Spin-3/2 Ising model on the rectangular lattice, with J₁, J₂, J₃, h and D

The infinite rectangular lattice consists of the integer points (x, y), with metric R² = x² + 2y². Each site has a doubled spin S = ±1 or ±3, and H = Σ J SᵢSⱼ + Σ D Sᵢ² − Σ h Sᵢ, counting each pair once, with couplings labelled by symmetry class.

class | R² | example | pairs per site
1 | 1 | (0,0) to (1,0) | 1
2 | 2 | (0,0) to (0,1) | 1
3 | 3 | (0,0) to (1,1) | 2

Bound the ground-state energy per site, E₀, for (J₁, J₂, J₃, h, D) = (10, 4, −1, 74, 5), (4, −2, −2, 1, 1), (8, 5, 2, 78, 8), (20, 5, 9, 220, 13), (5, 1, 2, 51, 2), (6, 4, 2, 25, 7) and (4, 2, 2, 39, 1).

With spatial averages M = ⟨S⟩, Q = ⟨S²⟩ and C = ⟨SᵢSⱼ⟩, the energy per site is E = J₁C₁ + J₂C₂ + 2J₃C₃ − hM + DQ. An inequality that holds in every state of a small cluster can be averaged over all the cluster's symmetry images. That makes it a linear constraint on these moments in any configuration, periodic or not. Below, a, b, c, … are the values on a cluster's sites, in order, and brackets give the classes of their pairs. Each step adds a constraint that the last optimum violates, and minimizes E again. The steps were picked from a wider search, with the final certificate known.

For (10, 4, −1, 74, 5), E = −74M + 5Q + 10C₁ + 4C₂ − 2C₃. Term by term, E ≥ −361 at the moments (M, Q, C₁, C₂, C₃) = (3, 1, −9, −9, 9).
On the site a (0,0), ⟨(a−2)²⟩ = 4 − 4M + Q ≥ 1, as the sum is odd, so L₁ = 3 − 4M + Q ≥ 0. It was −8 at the last optimum; now linear programming gives E ≥ −321 at (3, 9, −9, −9, 9).
On (0,0), (1,0) [in class 1], (a+b−3)² ≥ 1 gives L₂ = 4 − 6M + Q + C₁ ≥ 0. It was −14; now E ≥ −181 at (3, 9, 5, −9, 9).
On (0,0), (0,1) [in class 2], (a+b−3)² ≥ 1 gives L₃ = 4 − 6M + Q + C₂ ≥ 0. It was −14; now E ≥ −445/3 at (2/3, 9, −9, −9, 9).
On the sites of L₃, (a+b−1)² ≥ 1 gives L₄ = −2M + Q + C₂ ≥ 0. It was −4/3; now E ≥ −145 at (1, 9, −7, −7, 9).
On the sites of L₂, −3a − 3b + ab ≥ −9 in all 4² states, so L₅ = 9 − 6M + C₁ ≥ 0. It was −4; now E ≥ −109 at (1, 5, −3, −3, 9).
On (0,0), (1,1) [in class 3], (a−b+1)² ≥ 1 gives L₆ = Q − C₃ ≥ 0. It was −4; now E ≥ −105 at (1, 9, −3, −7, 9).
On the sites of L₃, −3a − 3b + ab ≥ −9 in all 4² states, so L₇ = 9 − 6M + C₂ ≥ 0. It was −4; now E ≥ −101 at (1, 5, −3, −3, 5).
The certificate is E + 101 = (1/2)L₂ + (5/2)L₄ + (19/2)L₅ + 2L₆ + (3/2)L₇, in which no term is negative. From above, a search of periodic cells suggests S = +3 where x + y ≡ 0 mod 2; otherwise S = −1 (2-site cell). Per cell SᵢSⱼ sums to −6 over 2, −6 over 2 and 20 over 4 pairs, which matches the optimum, so E₀ = −101.
Relative to the ordering energy (a uniformly random configuration’s energy minus this one’s), 25 + 101 = 126, the gap went 206%, 175%, 63%, 38%, 35%, 6.3%, 3.2%, 0, and dropping one constraint reopens it to 7.9% (L₄), 25% (L₅), 6.3% (L₆) or 3.2% (L₇). Dropping just L₂ costs nothing. For general couplings the multipliers are (8J₃ + h + 4D − 6J₁ − 6J₂)/4 on L₂, (6J₁ + 6J₂ − h)/4 on L₄, (10J₁ + 6J₂ − 8J₃ − h − 4D)/4 on L₅, −2J₃ on L₆ and (h − 6J₁ − 2J₂)/4 on L₇. Varying J₂ alone, the proof holds for 7/3 ≤ J₂ ≤ 13/3. Below 7/3 the structure is beaten by S = +3 where x + y ≡ 0 mod 2; otherwise S = +1 (2-site cell), with moments (2, 5, 3, 3, 5). Above 13/3 it is beaten by S = −3 where x + y ≡ 0 mod 2; otherwise S = +3 (2-site cell), with moments (0, 9, −9, −9, 9).

For (4, −2, −2, 1, 1), E = −M + Q + 4C₁ − 2C₂ − 4C₃. With L₁ to L₇, E ≥ −81 at (0, 9, −9, 9, 9).
On the right triangle a (0,0), b (1,0), c (0,1) [ab in class 1; ac in 2; bc in 3], (a+2b−c−1)² ≥ 1 gives L₈ = −2M + 3Q + 2C₁ − C₂ − 2C₃ ≥ 0. It was −18; now E ≥ −54 at (−3, 9, −9, 9, 3).
On the sites of L₈, (a+2b−c+1)² ≥ 1 gives L₉ = 2M + 3Q + 2C₁ − C₂ − 2C₃ ≥ 0. It was −12; now E ≥ −45 at (0, 9, −9, 9, 0).
The certificate is E + 45 = (5/4)L₈ + (3/4)L₉ + 5(9 − Q). Take S = −3 where x + y ≡ 0 mod 2; otherwise S = +3 (2-site cell). Per cell SᵢSⱼ sums to −18 over 2, −18 over 2 and 36 over 4 pairs, and the moments are (0, 9, −9, −9, 9), so E₀ = −45.
Relative to the ordering energy, 5 + 45 = 50, the gap went 72%, 18%, 0, and dropping one constraint reopens it to 13% (L₈) or 18% (L₉). The simpler choice of S = +3 everywhere has moments (3, 9, 9, 9, 9), so the certificate's nonzero terms are L₈ = 12 and L₉ = 24, and it lies (5/4)·12 + (3/4)·24 = 33 above the lower bound.

For (8, 5, 2, 78, 8), E = −78M + 8Q + 8C₁ + 5C₂ + 4C₃. With L₁ to L₉, E ≥ −113 at (2, 5, 3, 3, −9).
On the sites of L₆, (a+b−3)² ≥ 1 gives L₁₀ = 4 − 6M + Q + C₃ ≥ 0. It was −12; now E ≥ −469/5 at (2/5, 37/5, −33/5, −33/5, −9).
On the rectangle a (0,0), b (1,0), c (0,1), d (1,1) [ab, cd in 1; ac, bd in 2; ad, bc in 3], ⟨(a+b+c+d−5)²⟩ = 25 − 40M + 4Q + 4C₁ + 4C₂ + 4C₃ ≥ 1, so L₁₁ = 6 − 10M + Q + C₁ + C₂ + C₃ ≥ 0. It was −64/5; now E ≥ −65 at (2, 5, 3, 3, 3).
On the sites of L₁₁, ⟨(a+b+c+d−7)²⟩ = 49 − 56M + 4Q + 4C₁ + 4C₂ + 4C₃ ≥ 1, so L₁₂ = 12 − 14M + Q + C₁ + C₂ + C₃ ≥ 0. It was −2; now E ≥ −61 at (3/2, 5, 0, 0, 4).
The certificate is E + 61 = 4L₂ + L₇ + 2L₁₁ + 2L₁₂. Take S = −1 at (0,0); S = +1 at (1,1); otherwise S = +3, with periods (2,0), (0,2) (4-site cell). Per cell SᵢSⱼ sums to 0 over 4, 0 over 4 and 32 over 8 pairs, which matches the optimum, so E₀ = −61.
Relative to the ordering energy, 40 + 61 = 101, the gap went 51%, 32%, 4.0%, 0, and dropping one constraint reopens it to 3.0% (L₂), 7.9% (L₁₁) or 4.0% (L₁₂). Dropping just L₇ costs nothing. For general couplings the multipliers are J₁ − 2J₃ on L₂, D − J₁ on L₃, J₁ + J₂ − 2J₃ − D on L₇, (6J₁ + 6J₂ + 4J₃ − h)/4 on L₁₁ and (4J₃ + h − 6J₁ − 6J₂)/4 on L₁₂. Varying h alone, the proof holds for 70 ≤ h ≤ 86. Below 70 the structure is beaten by S = +3 where x + y ≡ 0 mod 2; otherwise S = −1 (2-site cell), with moments (1, 5, −3, −3, 5). Above 86 it is beaten by S = +3 where x + y ≡ 0 mod 2; otherwise S = +1 (2-site cell), with moments (2, 5, 3, 3, 5).

For (20, 5, 9, 220, 13), E = −220M + 13Q + 20C₁ + 5C₂ + 18C₃. With L₁ to L₁₂, E ≥ −265 at (3/2, 9, 0, 4, −4).
On the sites of L₆, −3a − 3b + ab ≥ −9 in all 4² states, so L₁₃ = 9 − 6M + C₃ ≥ 0. It was −4; now E ≥ −245 at (3/2, 5, 0, 4, 0).
The certificate is E + 245 = 8L₂ + 7L₅ + (9/2)L₁₁ + (1/2)L₁₂ + 13L₁₃. Take S = −1 at (0,0); S = +1 at (0,1); otherwise S = +3, with periods (2,0), (0,2) (4-site cell). Per cell SᵢSⱼ sums to 0 over 4, 16 over 4 and 0 over 8 pairs, which matches the optimum, so E₀ = −245.
Relative to the ordering energy, 65 + 245 = 310, the gap went 6.5%, 0, and dropping one constraint reopens it to 9.0% (L₅), 8.7% (L₁₁), 0.32% (L₁₂) or 6.5% (L₁₃). Dropping just L₂ costs nothing. As Q = 5 + L₂ − L₅, any configuration within ε of E₀ has 5 − (1/7)ε ≤ Q ≤ 5 + (1/8)ε.

For (5, 1, 2, 51, 2), E = −51M + 2Q + 5C₁ + C₂ + 4C₃. With L₁ to L₁₃, E ≥ −64 at (0, 5, −9, 7, −9).
On the sites of L₆, (a+b−1)² ≥ 1 gives L₁₄ = −2M + Q + C₃ ≥ 0. It was −4; now E ≥ −63 at (1, 5, −3, 5, −3).
The certificate is E + 63 = (3/4)L₂ + (13/4)L₅ + L₁₁ + (11/4)L₁₃ + (1/4)L₁₄. Take S = +3 where x ≡ 0 mod 2; otherwise S = −1 (2-site cell). Per cell SᵢSⱼ sums to −6 over 2, 10 over 2 and −12 over 4 pairs, which matches the optimum, so E₀ = −63.
Relative to the ordering energy, 10 + 63 = 73, the gap went 1.4%, 0, and dropping one constraint reopens it to 17% (L₅), 4.1% (L₁₁), 11% (L₁₃) or 1.4% (L₁₄). Dropping just L₂ costs nothing. The simpler choice of S = +3 everywhere has moments (3, 9, 9, 9, 9), so the certificate's nonzero terms are L₂ = 4, L₁₁ = 12 and L₁₄ = 12, and it lies (3/4)·4 + 12 + (1/4)·12 = 18 above the lower bound.

For (6, 4, 2, 25, 7), E = −25M + 7Q + 6C₁ + 4C₂ + 4C₃. With L₁ to L₁₄, E ≥ −483/10 at (−9/10, 12/5, −9, −21/5, −21/5).
On the sites of L₂, (a+b−1)² ≥ 1 gives L₁₅ = −2M + Q + C₁ ≥ 0. It was −24/5; now E ≥ −93/2 at (−3/2, 6, −9, −9, −9).
On the sites of L₁₁, ⟨(a+b+c+d−3)²⟩ = 9 − 24M + 4Q + 4C₁ + 4C₂ + 4C₃ ≥ 1, so L₁₆ = 2 − 6M + Q + C₁ + C₂ + C₃ ≥ 0. It was −10; now E ≥ −16 at (−3, 1, −7, −7, −7).
On the sites of L₁₁, ⟨(a+b+c+d−1)²⟩ = 1 − 8M + 4Q + 4C₁ + 4C₂ + 4C₃ ≥ 1, so L₁₇ = −2M + Q + C₁ + C₂ + C₃ ≥ 0. It was −14; now E ≥ −11/2 at (1/2, 1, 0, 0, 0).
The certificate is E + 11/2 = (1/2)L₄ + (1/2)L₁₄ + (5/2)L₁₅ + (11/4)L₁₆ + (3/4)L₁₇. Take S = −1 where 2x + y ≡ 0 mod 4; otherwise S = +1 (4-site cell). Per cell SᵢSⱼ sums to 0 over 4, 0 over 4 and 0 over 8 pairs, which matches the optimum, so E₀ = −11/2.
Relative to the ordering energy, 35 + 11/2 = 81/2, the gap went 106%, 101%, 26%, 0, and dropping one constraint reopens it to 4.9% (L₁₅), 6.8% (L₁₆) or 26% (L₁₇). Dropping just L₄ or L₁₄ costs nothing. As C₃ = −(1/2)L₄ + (1/2)L₁₄ − (1/2)L₁₅ + (1/2)L₁₇, any configuration within ε of E₀ has −ε ≤ C₃ ≤ ε.

For (4, 2, 2, 39, 1), E = −39M + Q + 4C₁ + 2C₂ + 4C₃. With L₁ to L₁₇, E ≥ −52 at (1, 9, −3, 1, −3).
On the rectangle a (0,0), b (1,0), c (0,1), d (1,1), add these lines, whose means follow the arrows:
  −3(a + b + c + d) → −12M
  ab + cd → 2C₁
  ac + bd → 2C₂
  ad + bc → 2C₃
Over 4⁴ states the least sum is −18, so L₁₈ = 9 − 6M + C₁ + C₂ + C₃ ≥ 0. It was −2; now E ≥ −50 at (1, 7, −3, 3, −3).
The certificate is E + 50 = 2L₅ + (3/4)L₁₁ + 2L₁₃ + (1/4)L₁₆ + L₁₈. Take S = −3 at (0,0); S = +1 at (0,1); otherwise S = +3, with periods (2,0), (0,2) (4-site cell). Per cell SᵢSⱼ sums to −12 over 4, 12 over 4 and −24 over 8 pairs, which matches the optimum, so E₀ = −50.
Relative to the ordering energy, 5 + 50 = 55, the gap went 3.6%, 0, and dropping one constraint reopens it to 14% (L₅), 1.4% (L₁₁), 14% (L₁₃), 0.45% (L₁₆) or 3.6% (L₁₈). For general couplings the multipliers are J₁ − J₂ on L₅, (6J₂ + h − 6J₁ − 12J₃)/4 on L₁₁, 2J₃ − J₂ on L₁₃, (6J₁ − 6J₂ + 12J₃ − h + 4D)/4 on L₁₆ and J₂ − D on L₁₈. Varying J₃ alone, the proof holds for 23/12 ≤ J₃ ≤ 9/4. Below 23/12 the structure is beaten by S = −3 where 2x + y ≡ 0 mod 4; otherwise S = +3 (4-site cell), with moments (3/2, 9, 0, 0, 0). Above 9/4 it is beaten by S = −3 at (0,0); S = −1 at (0,1); otherwise S = +3, with periods (2,0), (0,2) (4-site cell), with moments (1/2, 7, −6, 6, −6).

The searches whose results were kept took 0.3 s.